Stability against breakup of charges (+2, −2, +2, −1, −1) of masses (∞, 10, 2, 2, 1) in a plane

Five point charges move in a continuous plane, with H = Σ pᵢ²/2mᵢ + Σᵢ<ⱼ qᵢqⱼ/rᵢⱼ and ħ = 1. Particles 1 to 5 have charges +2, −2, +2, −1, −1 and masses ∞, 10, 2, 2, 1. E is the bottom of the spectrum. Labels such as 12 name groups of particles. Is there a bound state, and by how much?

All bounds are rounded outwards (lower ones down, upper ones up). Percentages come from the printed numbers and, except the first trial function's, are rounded down.

By the HVZ theorem the continuum starts at the lowest breakup into two fragments. A trial energy proves binding only against lower bounds on those. A fragment with no attraction counts as 0, and a pair with attraction −g/r and ν = 1/mᵢ + 1/mⱼ has −2g²/ν. Triples are bounded below by a verified local energy (Barta) or by their pairs, and quadruples by a splitting into triples. Upper bounds come from Gaussians or from their own breakups. Rounded outwards:
12: g = 4, ν = 0.1, energy −320
14: g = 2, ν = 0.5, energy −16
15: g = 2, ν = 1, energy −8
23: g = 4, ν = 0.6, energy [−53.3334, −53.3333]
34: g = 2, ν = 1, energy −8
35: g = 2, ν = 1.5, energy [−5.3334, −5.3333]
123: [−320.6324, −320.0000], not shown to be below its pair 12
124: [−320.5581, −320.0000], not shown to be below its pair 12
125: [−320.5479, −320.0000], not shown to be below its pair 12
134: [−16.0236, −16.0000], not shown to be below its pair 14
135: [−8.0133, −8.0000], not shown to be below its pair 15
145: [−18.8517, −18.7799], at least 17% below its pair 14
234: [−53.4944, −53.3333], not shown to be below its pair 23
235: [−53.4420, −53.3333], not shown to be below its pair 23
345: [−10.2109, −10.1709], at least 27% below its pair 34
1234: [−329.5270, −328.0000]
1235: [−326.3707, −325.3333]
1245: [−320.5377, −320.0000]
1345: [−21.9406, −21.3333]
2345: [−53.4380, −53.3333]

The breakups are:
fragments | their charges | energy
345 + 12 | 0, 0 | [−330.2109, −330.1709]
125 + 34 | −1, +1 | [−328.5479, −328.0000]
1234 + 5 | +1, −1 | [−329.5270, −328.0000]
124 + 35 | −1, +1 | [−325.8915, −325.3333]
1235 + 4 | +1, −1 | [−326.3707, −325.3333]
123 + 45 | +2, −2 | [−320.6324, −320.0000]
1245 + 3 | −2, +2 | [−320.5377, −320.0000]
145 + 23 | 0, 0 | [−72.1851, −72.1132]
235 + 14 | −1, +1 | [−69.4420, −69.3333]
234 + 15 | −1, +1 | [−61.4944, −61.3333]
2345 + 1 | −2, +2 | [−53.4380, −53.3333]
1345 + 2 | +2, −2 | [−21.9406, −21.3333]
134 + 25 | +3, −3 | [−16.0236, −16.0000]
135 + 24 | +3, −3 | [−8.0133, −8.0000]
245 + 13 | −4, +4 | 0
The lowest is 345 + 12.

A first trial function is exp(−Σ aᵢⱼrᵢⱼ²), with a₁₂ = 2500, a₁₄ = 0.28, a₁₅ = 0.17, a₂₃ = 0.47, a₃₄ = 5.8, a₃₅ = 0.89 and the rest zero. Its kinetic energy is Σaν ≈ (2500 × 0.1 + 0.28 × 0.5 + 0.17 × 1 + 0.47 × 0.6 + 5.8 × 1 + 0.89 × 1.5) ≈ 258. Each ⟨1/r⟩ is √(2π/Ω), where Ω is the pair's resistance in a network of conductances aᵢⱼ: Ω₁₂ = 4.000×10⁻⁴, Ω₁₃ = 1.137, Ω₁₄ = 1.199, Ω₁₅ = 1.745, Ω₂₃ = 1.137, Ω₂₄ = 1.199, Ω₂₅ = 1.745, Ω₃₄ = 0.1669, Ω₃₅ = 0.9726, Ω₄₅ = 1.123. The potential energy is −4 × 125.3 + 4 × 2.351 − 2 × 2.289 − 2 × 1.898 − 4 × 2.351 + 2 × 2.289 + 2 × 1.898 − 2 × 6.136 − 2 × 2.542 + 2.365 ≈ −516. The total, about −258, is 22% short of −330.2109.

Sums of such Gaussians, with every aᵢⱼ locally optimized as a random search adds terms, under a growing cap on their widths, give in ball arithmetic the upper bounds U. Margins are relative, and rounded down.
Gaussians | U | margin below −330.2109 | below −330.1709 (no proof) | seconds
1 | −258.87 | −21.7% | −21.6% | 0.08
4 | −326.27 | −1.20% | −1.19% | 0.4
12 | −329.17 | −0.316% | −0.304% | 1.1
35 | −330.0515 | −0.0483% | −0.0362% | 2.3
100 | −330.1639 | −0.0143% | −0.00213% | 5.3
300 | −330.1704 | −0.0123% | −1.52×10⁻⁴% | 21

The best U stays 5.0×10⁻⁴ above the fragments' upper bound, with ⟨r₂₅⟩ = 11 in the last trial state. So no binding is found, though these bounds don't exclude it. A separate splitting of H into triples gives E ≥ −333.0, so the binding energy is at most 2.83.